# Turning a rounded numerical certificate into a proof: 2 electrons in 3 orbitals of VN²⁺ at 1.36 Å

VN²⁺, with its nuclei 1.36 Å apart along z. We keep 2 electrons in 3 localized RHF/def2-TZVP orbitals, and freeze the other 26. Filled in the mean field: 1 = πy(V–N). Empty: 2 = dx²−y²(V), 3 = πy*(V–N).

H = Σ h_pq E_pq + ½ Σ (pq|rs) (E_pq E_rs − δ_qr E_ps), where E_pq = a†_p↑ a_q↑ + a†_p↓ a_q↓. It is defined by these rounded integrals, in millihartree, with h_pq = h_qp and (pq|rs) = (qp|rs) = (rs|pq). Any others are zero.
h11 = −1690, h22 = −1428, h33 = −1303, h13 = 31
(11|11) = 568, (11|22) = 469, (11|33) = 548, (22|22) = 679, (22|33) = 519, (33|33) = 573
(12|12) = 13, (13|13) = 177, (23|23) = 16
(11|13) = −31, (22|13) = 152, (33|13) = 17
(12|23) = 13

Proved bounds are rounded outwards, and the gaps between them come from the printed numbers. Means, estimates and other approximate numbers below are rounded one at a time, so a list of them can miss its exact total in the last digit, and one that shows as zero may just be small.

Let E be the lowest energy of 2 electrons with total spin 0. A numerical solver can find a sum of squares that nearly equals H − L, but its output is inexact, so it proves nothing as it stands. The aim is to repair it while giving up as little of L as possible. We keep very few digits here, so that the cost of each step shows.

## A trial state

H is small enough to diagonalize numerically, so we use the ground state and its energy to choose a short trial state, allowing up to nine configurations and 30 determinants in all. For an upper bound, mix these configurations, where |↑0↓⟩ means a†_1↑ a†_3↓ acting on the vacuum, and so on:
φ1 = |200⟩
φ2 = |002⟩
φ3 = |↑0↓⟩ − |↓0↑⟩
The determinant |200⟩ has the energy −2·1690 + 568 = −2812. By the Slater–Condon rules, the lower triangle of ⟨φi|H + 2812|φj⟩ is
φ1: 0
φ2: 177, 779
φ3: 0, 96, 1088
Take ψ = 50 φ1 − 11 φ2 + φ3. Then ⟨ψ|H + 2812|ψ⟩ = −101465 and ⟨ψ|ψ⟩ = 2623, so E ≤ −2812 − 101465/2623 ≤ −2850.6.

## The solver's answer

Let e_pqrs = E_pq E_rs − δ_qr E_ps, n_p = E_pp and T_pq = E_pq + E_qp, with numbers in place of subscripts, as in e1123, let N count the electrons, and let S² be the square of their total spin. P_pp = a_p↓ a_p↑ and P_pq = a_q↓ a_p↑ + a_p↓ a_q↑ remove singlet pairs. R_pq = (√2 a_q↑ a_p↑, a_q↓ a_p↑ + a_q↑ a_p↓, √2 a_q↓ a_p↓) removes a triplet pair. S_pq = ½ a_p† σ a_q, with σ the Pauli matrices, is a spin vector. Products of vectors are summed over their components. We give the solver a small penalty, refined over three runs, that favours using fewer operators. The solver says that H − L ≈ Σ G_XY X†Y + Z, with L = −2850.8, where
Z = (N − 2)(−1425 + 283 n1 + 290 n2 + 258 n3 + 12 T13) − 25 S²
vanishes on the states in question. G should be positive semidefinite, which would make the first part a sum of squares. It has these blocks, shown by their lower triangles.

Block 1:
P11: 1
P22: 6, 38
P33: 4, 27, 19
P13: 1, 6, 4, 1

Block 2:
R13: 84

Block 3:
n1: 0
E13: −5, 271
n2: −1, 56, 12
E31: −1, 59, 12, 13
n3: 0, 5, 1, 1, 0

Block 4:
E12: 44
E21: 1, 0
E23: 2, 0, 0
E32: −24, 0, −1, 13

Block 5:
S11: 25
S13: 65, 171
S22: −1, −3, 0
S31: −14, −36, 1, 8
S33: 3, 9, 0, −2, 0

Block 6:
S12: 230
S21: −4, 0
S23: −10, 0, 0
S32: −142, 2, 6, 87

## What is wrong with it

First, the identity isn't exact. To find the error ε = H − L − Z − Σ G X†Y, put everything in normal order, using
P_pr†P_qs = e_pqrs + e_psrq, halved for each P with two equal indices
R_pr†R_qs = e_pqrs − e_psrq
E_qp†E_rs = e_pqrs + δ_qr E_ps
S_qp†S_rs = ¾ δ_qr E_ps − ¼ e_pqrs − ½ e_psrq
An operator and its adjoint have the same mean in a real state, so we count them together. For example, here are a few coefficients in H, less those in Z and in each block that has them:
e1221: 13 − 25 − 44 − 1 + 57.5 = 0.5
e1313: 177 − 4 − 118 − 54 = 1
e1322: 304 − 24 − 136 − 1 − 142 = 1
e1331: 177 − 25 − 1 + 84 − 284 + 47.75 = −1.25
e1333: 34 − 24 − 8 − 12 + 10.5 = 0.5
Altogether,
ε = 0.8 − E11 − 0.5 E13 − E22 − 0.5 E33 + 0.5 e1111 + 0.5 e1113 + 0.5 e1133 − e1212 + 0.5 e1221 + e1223 − 2 e1232 + e1313 + e1322 − 1.25 e1331 + 0.5 e1333 − 0.25 e2222 − 0.25 e2332 + 0.25 e3333

Second, an optimal G has eigenvalues at zero, and rounding pushes some of them below it. The blocks' lowest eigenvalues, rounded down and checked exactly, are −0.3, 84, −0.24, −0.54, −0.81 and −0.83.

## The crudest repair

The mean of each E is at most 2 in size, and that of each e at most 4. Adding up the sizes of the coefficients gives ε ≥ 0.8 − 2·3 − 4·10.5 = −47.2. A block whose lowest eigenvalue is −η is at least −η Σ X†X, and each X†X is at most its largest eigenvalue:
block 1: Σ X†X ≤ 1 + 1 + 1 + 2 = 5
block 3: Σ X†X ≤ 4 + 2 + 4 + 2 + 4 = 16
block 4: Σ X†X ≤ 2 + 2 + 2 + 2 = 8
block 5: Σ X†X ≤ 0.75 + 1.5 + 0.75 + 1.5 + 0.75 = 5.25
block 6: Σ X†X ≤ 1.5 + 1.5 + 1.5 + 1.5 = 6
So E ≥ −2850.8 − 47.2 − 5·0.3 − 16·0.24 − 8·0.54 − 5.25·0.81 − 6·0.83 = −2916.8925.

## Using the number of pairs

That allows every term of ε to be as bad as the limits of 2 and 4 permit, all at once, although its mean in ψ is only about −0.6. A better way is to treat ε like a Hamiltonian. For a fixed number of particles it is a constant plus a sum over pairs, with its one-particle part shared among each particle's partners. So it is at least that constant, plus the number of singlet pairs times the lowest singlet eigenvalue of that two-particle matrix, and the same for triplets. Here the electrons form 1 singlet and 0 triplet pairs, and the 4 holes 3 and 3. With the eigenvalues rounded down,
by electrons, ε ≥ 0.8 − 4.01 = −3.21
by holes, ε ≥ 0.8 − 3·2.84 − 3·0.61 = −9.55

The same method applies to the sum of the terms −η Σ X†X, whose mean in ψ is about −5.3. By electrons, it is at least −5.91. By holes, it is at least −4.38 − 3·0.91 + 3·0.02 = −7.05. So E ≥ −2850.8 − 3.21 − 5.91 = −2859.92.

## Letting the pair blocks absorb the errors

An error only matters in the directions where G is nearly zero. Elsewhere G can absorb it for nothing. The blocks of P and R are themselves a two-particle matrix for electrons, and those of their adjoints are one for holes. So add ε, and the terms −η Σ X†X of all the other blocks, to one of these before taking its lowest eigenvalues.
With blocks 1 and 2, by electrons, the sum is at least 0.8 − 8.26 = −7.46.
So E ≥ −2850.8 − 7.46 = −2858.26.

## Raising only the cheap diagonal entries

Adding η to every diagonal entry of a block costs η times the mean of Σ X†X. It may be cheaper to raise only the entries that its negative directions need, and among those to prefer an X†X with a small mean in ψ.
In block 3 the means are about 3.81, 0.09, 0.00, 1.91 and 0.19. Adding 0.2 for n1, 0.6 for n2, 0.1 for E31 and 0.7 for n3 makes it positive.
In block 4 the means are about 0.00, 1.91, 0.09 and 0.00. Adding 0.2 for E21, 0.3 for E23 and 2.3 for E32 makes it positive.
In block 5 the means are about 0.00, 0.07, 0.00, 1.43 and 0.00. Adding 0.9 for S11, 1.1 for S22 and 1.3 for S33 makes it positive.
In block 6 the means are about 0.00, 1.43, 0.07 and 0.00. Adding 0.3 for S21, 1.1 for S23 and 2.5 for S32 makes it positive.
With these in place of the terms in η, the sum by electrons is at least 0.8 − 10.35 = −9.55. So E ≥ −2850.8 − 9.55 = −2860.35.

## Writing out the squares instead

Another way to make a block positive is to write it as explicit squares. Complete the square on its largest diagonal entry, round the coefficients, and repeat until only rounding errors are left. Squares are positive however they are rounded, and what is left of the block joins ε.
block 3: 271|E13 − 0.02 n1 + 0.21 n2 + 0.22 E31 + 0.02 n3|²
block 4: 44|E12 + 0.02 E21 + 0.05 E23 − 0.55 E32|²
block 5: 171|S13 + 0.38 S11 − 0.02 S22 − 0.21 S31 + 0.05 S33|²
block 6: 230|S12 − 0.02 S21 − 0.04 S23 − 0.62 S32|²
With no terms in η, the sum by electrons is then at least 0.8 − 5.16 = −4.36. So E ≥ −2850.8 − 4.36 = −2855.16.

## What each repair costs

| repair | loss from L, in millihartree |
| --- | --- |
| adding up the sizes | 66.1 |
| counting pairs | 9.12 |
| absorbing the errors | 7.46 |
| raising only the cheap entries | 9.55 |
| writing out the squares | 4.36 |

## Result

So, rounding outwards, −2855.2 ≤ E ≤ −2850.6 is proved for this Hamiltonian. The window is 4.6 millihartree wide. Diagonalizing in floating point gives E ≈ −2850.8, which isn't part of the proof.

# The same method for 2 electrons in 3 orbitals of VN²⁺ at 2.10 Å

VN²⁺, with its nuclei 2.10 Å apart along z. We keep 2 electrons in 3 localized RHF/def2-TZVP orbitals, and freeze the other 26. Filled in the mean field: 1 = πy(V–N). Empty: 2 = dx²−y²(V), 3 = πy*(V–N).

H = Σ h_pq E_pq + ½ Σ (pq|rs) (E_pq E_rs − δ_qr E_ps), where E_pq = a†_p↑ a_q↑ + a†_p↓ a_q↓. It is defined by these rounded integrals, in millihartree, with h_pq = h_qp and (pq|rs) = (qp|rs) = (rs|pq). Any others are zero.
h11 = −1445, h22 = −1463, h33 = −1151, h13 = −110
(11|11) = 552, (11|22) = 556, (11|33) = 384, (22|22) = 680, (22|33) = 312, (33|33) = 602
(12|12) = 21, (13|13) = 132, (23|23) = 5
(11|13) = 110, (22|13) = 157, (33|13) = −112
(12|23) = 10

Let E be the lowest energy of 2 electrons with total spin 1.

## A trial state

H is small enough to diagonalize numerically, so we use the ground state and its energy to choose a short trial state, allowing up to nine configurations and 30 determinants in all. For an upper bound, mix these configurations, where |↑↑0⟩ means a†_1↑ a†_2↑ acting on the vacuum, and so on:
φ1 = |↑↑0⟩
φ2 = |0↑↑⟩
The determinant |↑↑0⟩ has the energy −1445 − 1463 + 556 − 21 = −2373. By the Slater–Condon rules, the lower triangle of ⟨φi|H + 2373|φj⟩ is
φ1: 0
φ2: −37, 66
Take ψ = 20 φ1 + 9 φ2. Then ⟨ψ|H + 2373|ψ⟩ = −7974 and ⟨ψ|ψ⟩ = 481, so E ≤ −2373 − 7974/481 ≤ −2389.5.

## The solver's answer

The solver says that H − L ≈ Σ G_XY X†Y + Z, with L = −2389.6, where
Z = (N − 2)(−1222 + 265 n1 + 304 n2 + 21 n3 + 133 T13) + 27(S² − 2)
vanishes on the states in question. G should be positive semidefinite, which would make the first part a sum of squares. It has these blocks, shown by their lower triangles.

Block 1:
P11: 64
P22: 24, 96
P33: 114, 3, 601
P13: −24, 11, −245, 112

Block 2:
n1: 0
E13: 1, 45
n2: 0, 20, 8
E31: 0, 9, 4, 2

Block 3:
E12: 29
E21: −2, 19
E23: −2, 23, 26
E32: −13, 1, 1, 6

## What is wrong with it

First, the identity isn't exact.
For example, here are a few coefficients in H, less those in Z and in each block that has them:
e1111: 276 − 244.75 − 32 = −0.75
e1133: 384 − 272.5 − 112 = −0.5
e1212: 21 − 24 + 4 = 1
e2222: 340 − 283.75 − 48 − 8 = 0.25
e3333: 301 − 0.75 − 300.5 = −0.25
Altogether,
ε = −0.4 + 0.75 E11 − 2 E13 − 0.25 E22 + 0.75 E33 − 0.75 e1111 + 0.5 e1122 − 0.5 e1133 + e1212 + 0.25 e2222 + 0.5 e2233 − 0.25 e3333

Second, an optimal G has eigenvalues at zero, and rounding pushes some of them below it. The blocks' lowest eigenvalues, rounded down and checked exactly, are 0.13, −0.93 and −0.77.

## The crudest repair

Adding up the sizes of the coefficients gives ε ≥ −0.4 − 2·3.75 − 4·3.75 = −22.9. A block whose lowest eigenvalue is −η is at least −η Σ X†X, and each X†X is at most its largest eigenvalue:
block 2: Σ X†X ≤ 4 + 2 + 4 + 2 = 12
block 3: Σ X†X ≤ 2 + 2 + 2 + 2 = 8
So E ≥ −2389.6 − 22.9 − 12·0.93 − 8·0.77 = −2429.82.

## Using the number of pairs

That allows every term of ε to be as bad as the limits of 2 and 4 permit, all at once, although its mean in ψ is only about 1.3. A better way is to treat ε like a Hamiltonian. Here the electrons form 0 singlet and 1 triplet pairs, and the 4 holes 2 and 4. With the eigenvalues rounded down,
by electrons, ε ≥ −0.4
by holes, ε ≥ 2.6 − 2·2.08 − 4·0.54 = −3.72

The same method applies to the sum of the terms −η Σ X†X, whose mean in ψ is about −3.4. By electrons, it is at least −3.56. By holes, it is at least −7.44 − 2·2.07 + 4·1.39 = −6.02. So E ≥ −2389.6 − 0.4 − 3.56 = −2393.56.

## Letting the pair blocks absorb the errors

The blocks of P and R are themselves a two-particle matrix for electrons, and those of their adjoints are one for holes. So add ε, and the terms −η Σ X†X of all the other blocks, to one of these before taking its lowest eigenvalues.
With block 1, by electrons, the sum is at least −0.4 − 3.2 = −3.6.
So E ≥ −2389.6 − 3.6 = −2393.2.

## Raising only the cheap diagonal entries

In block 2 the means are about 0.83, 0.17, 1.00 and 0.83. Adding 0.6 for n1, 1.1 for E13 and 1.1 for n2 makes it positive.
In block 3 the means are about 0.17, 0.00, 0.00 and 0.83. Adding 1.4 for E21 makes it positive.
With these in place of the terms in η, the sum by electrons is at least −0.4 − 1.99 = −2.39. So E ≥ −2389.6 − 2.39 = −2391.99.

## Writing out the squares instead

block 2: 45|E13 + 0.02 n1 + 0.44 n2 + 0.2 E31|²
block 3: 29|E12 − 0.07 E21 − 0.07 E23 − 0.45 E32|² + 25.9|E23 + 0.88 E21|²
With no terms in η, the sum by electrons is then at least −0.4 − 0.71 = −1.11. So E ≥ −2389.6 − 1.11 = −2390.71.

## What each repair costs

| repair | loss from L, in millihartree |
| --- | --- |
| adding up the sizes | 40.2 |
| counting pairs | 3.96 |
| absorbing the errors | 3.60 |
| raising only the cheap entries | 2.39 |
| writing out the squares | 1.11 |

## Result

So, rounding outwards, −2390.8 ≤ E ≤ −2389.5 is proved for this Hamiltonian. The window is 1.3 millihartree wide. Diagonalizing in floating point gives E ≈ −2389.6, which isn't part of the proof.

# The same method for 2 electrons in 3 orbitals of VN²⁺ at 3.70 Å

VN²⁺, with its nuclei 3.70 Å apart along z. We keep 2 electrons in 3 localized RHF/def2-TZVP orbitals, and freeze the other 26. Filled in the mean field: 1 = dyz(V). Empty: 2 = dx²−y²(V), 3 = py(N).

H = Σ h_pq E_pq + ½ Σ (pq|rs) (E_pq E_rs − δ_qr E_ps), where E_pq = a†_p↑ a_q↑ + a†_p↓ a_q↓. It is defined by these rounded integrals, in millihartree, with h_pq = h_qp and (pq|rs) = (qp|rs) = (rs|pq). Any others are zero.
h11 = −1330, h22 = −1345, h33 = −857, h13 = 92
(11|11) = 628, (11|22) = 604, (11|33) = 181, (22|22) = 680, (22|33) = 158, (33|33) = 688
(12|12) = 24, (13|13) = 38, (23|23) = 1
(11|13) = −92, (22|13) = −92, (33|13) = 97
(12|23) = −5

Let E be the lowest energy of 2 electrons with total spin 1.

## A trial state

H is small enough to diagonalize numerically, so we use the ground state and its energy to choose a short trial state, allowing up to nine configurations and 30 determinants in all. For an upper bound, mix these configurations, where |↑↑0⟩ means a†_1↑ a†_2↑ acting on the vacuum, and so on:
φ1 = |↑↑0⟩
φ2 = |0↑↑⟩
The determinant |↑↑0⟩ has the energy −1330 − 1345 + 604 − 24 = −2095. By the Slater–Condon rules, the lower triangle of ⟨φi|H + 2095|φj⟩ is
φ1: 0
φ2: −5, 50
Take ψ = 10 φ1 + φ2. Then ⟨ψ|H + 2095|ψ⟩ = −50 and ⟨ψ|ψ⟩ = 101, so E ≤ −2095 − 50/101 ≤ −2095.4.

## The solver's answer

The solver says that H − L ≈ Σ G_XY X†Y + Z, with L = −2095.5, where
Z = (N − 2)(−1048 + 302 n1 + 327 n2 − 164 n3 − 96 T13) + (S² − 2)
vanishes on the states in question. G should be positive semidefinite, which would make the first part a sum of squares. It has these blocks, shown by their lower triangles.

Block 1:
P11: 2
P22: 1, 1
P33: 37, 0, 968
P13: 8, 1, 189, 38

Block 2:
P11†: 1

Block 3:
n1: 12
E13: −3, 1
n2: −12, 3, 13
E31: −1, 0, 1, 0
n3: 3, 2, −3, 2, 24

Block 4:
E12: 18
E21: 11, 7
E23: −5, −3, 2
E32: −2, −1, 0, 0

## What is wrong with it

First, the identity isn't exact. To find the error ε = H − L − Z − Σ G X†Y, put everything in normal order, using
P_pr†P_qs = e_pqrs + e_psrq, halved for each P with two equal indices
E_qp†E_rs = e_pqrs + δ_qr E_ps
The adjoints of P and R give the same two-electron terms, along with one-electron terms and constants from their commutators. For example, here are a few coefficients in H, less those in Z and in each block that has them:
e1111: 314 − 301.25 − 1 − 0.5 − 12 = −0.75
e1133: 181 − 137.5 − 38 − 6 = −0.5
e1212: 24 − 1 − 22 = 1
e2222: 340 − 326.25 − 0.5 − 13 = 0.25
e3333: 344 + 164.75 − 484 − 24 = 0.75
Altogether,
ε = 0.5 + 1.25 E11 − 1.75 E22 − 0.75 E33 − 0.75 e1111 − 0.5 e1122 − 0.5 e1133 + e1212 + e1313 + 0.25 e2222 + 1.5 e2233 + e2323 + 0.75 e3333

Second, an optimal G has eigenvalues at zero, and rounding pushes some of them below it. The blocks' lowest eigenvalues, rounded down and checked exactly, are −0.23, 1, −0.68 and −0.51.

## The crudest repair

Adding up the sizes of the coefficients gives ε ≥ 0.5 − 2·3.75 − 4·7.25 = −36. A block whose lowest eigenvalue is −η is at least −η Σ X†X, and each X†X is at most its largest eigenvalue:
block 1: Σ X†X ≤ 1 + 1 + 1 + 2 = 5
block 3: Σ X†X ≤ 4 + 2 + 4 + 2 + 4 = 16
block 4: Σ X†X ≤ 2 + 2 + 2 + 2 = 8
So E ≥ −2095.5 − 36 − 5·0.23 − 16·0.68 − 8·0.51 = −2147.61.

## Using the number of pairs

That allows every term of ε to be as bad as the limits of 2 and 4 permit, all at once, although its mean in ψ is only about −0.5. A better way is to treat ε like a Hamiltonian. Here the electrons form 0 singlet and 1 triplet pairs, and the 4 holes 2 and 4. With the eigenvalues rounded down,
by electrons, ε ≥ 0.5 − 1 = −0.5
by holes, ε ≥ 0.5 − 2·1.24 − 4·0.67 = −4.66

The same method applies to the sum of the terms −η Σ X†X, whose mean in ψ is about −2.6. By electrons, it is at least −2.55. By holes, it is at least −9.31 − 2·0.95 + 4·1.87 = −3.73. So E ≥ −2095.5 − 0.5 − 2.55 = −2098.55.

## Letting the pair blocks absorb the errors

The blocks of P and R are themselves a two-particle matrix for electrons, and those of their adjoints are one for holes. So add ε, and the terms −η Σ X†X of all the other blocks, to one of these before taking its lowest eigenvalues.
With block 1, by electrons, the sum is at least 0.5 − 3.55 = −3.05.
With block 2, by holes, the sum is at least −8.81 − 2·1.93 + 4·1.56 = −6.43.
So E ≥ −2095.5 − 3.05 = −2098.55.
We try the remaining repairs only by electrons.

## Raising only the cheap diagonal entries

In block 3 the means are about 0.99, 0.01, 1.00, 0.99 and 0.01. Adding 1.5 for E13 and 0.5 for E31 makes it positive.
In block 4 the means are about 0.01, 0.00, 0.00 and 0.99. Adding 0.8 for E12, 0.8 for E23 and 0.5 for E32 makes it positive.
With these in place of the terms in η, the sum by electrons is at least 0.5 − 3.3 = −2.8. So E ≥ −2095.5 − 2.8 = −2098.3.

## Writing out the squares instead

block 3: 24|n3 + 0.13 n1 + 0.08 E13 − 0.13 n2 + 0.08 E31|² + 12.6|n2 − 0.92 n1 + 0.26 E13 + 0.1 E31|²
block 4: 18|E12 + 0.61 E21 − 0.28 E23 − 0.11 E32|²
With no terms in η, the sum by electrons is then at least 0.5 − 0.88 = −0.38. So E ≥ −2095.5 − 0.38 = −2095.88.

## What each repair costs

| repair | loss from L, in millihartree |
| --- | --- |
| adding up the sizes | 52.1 |
| counting pairs | 3.05 |
| absorbing the errors | 3.05 |
| raising only the cheap entries | 2.80 |
| writing out the squares | 0.380 |

## Result

So, rounding outwards, −2095.9 ≤ E ≤ −2095.4 is proved for this Hamiltonian. The window is 0.5 millihartree wide. Diagonalizing in floating point gives E ≈ −2095.5, which isn't part of the proof.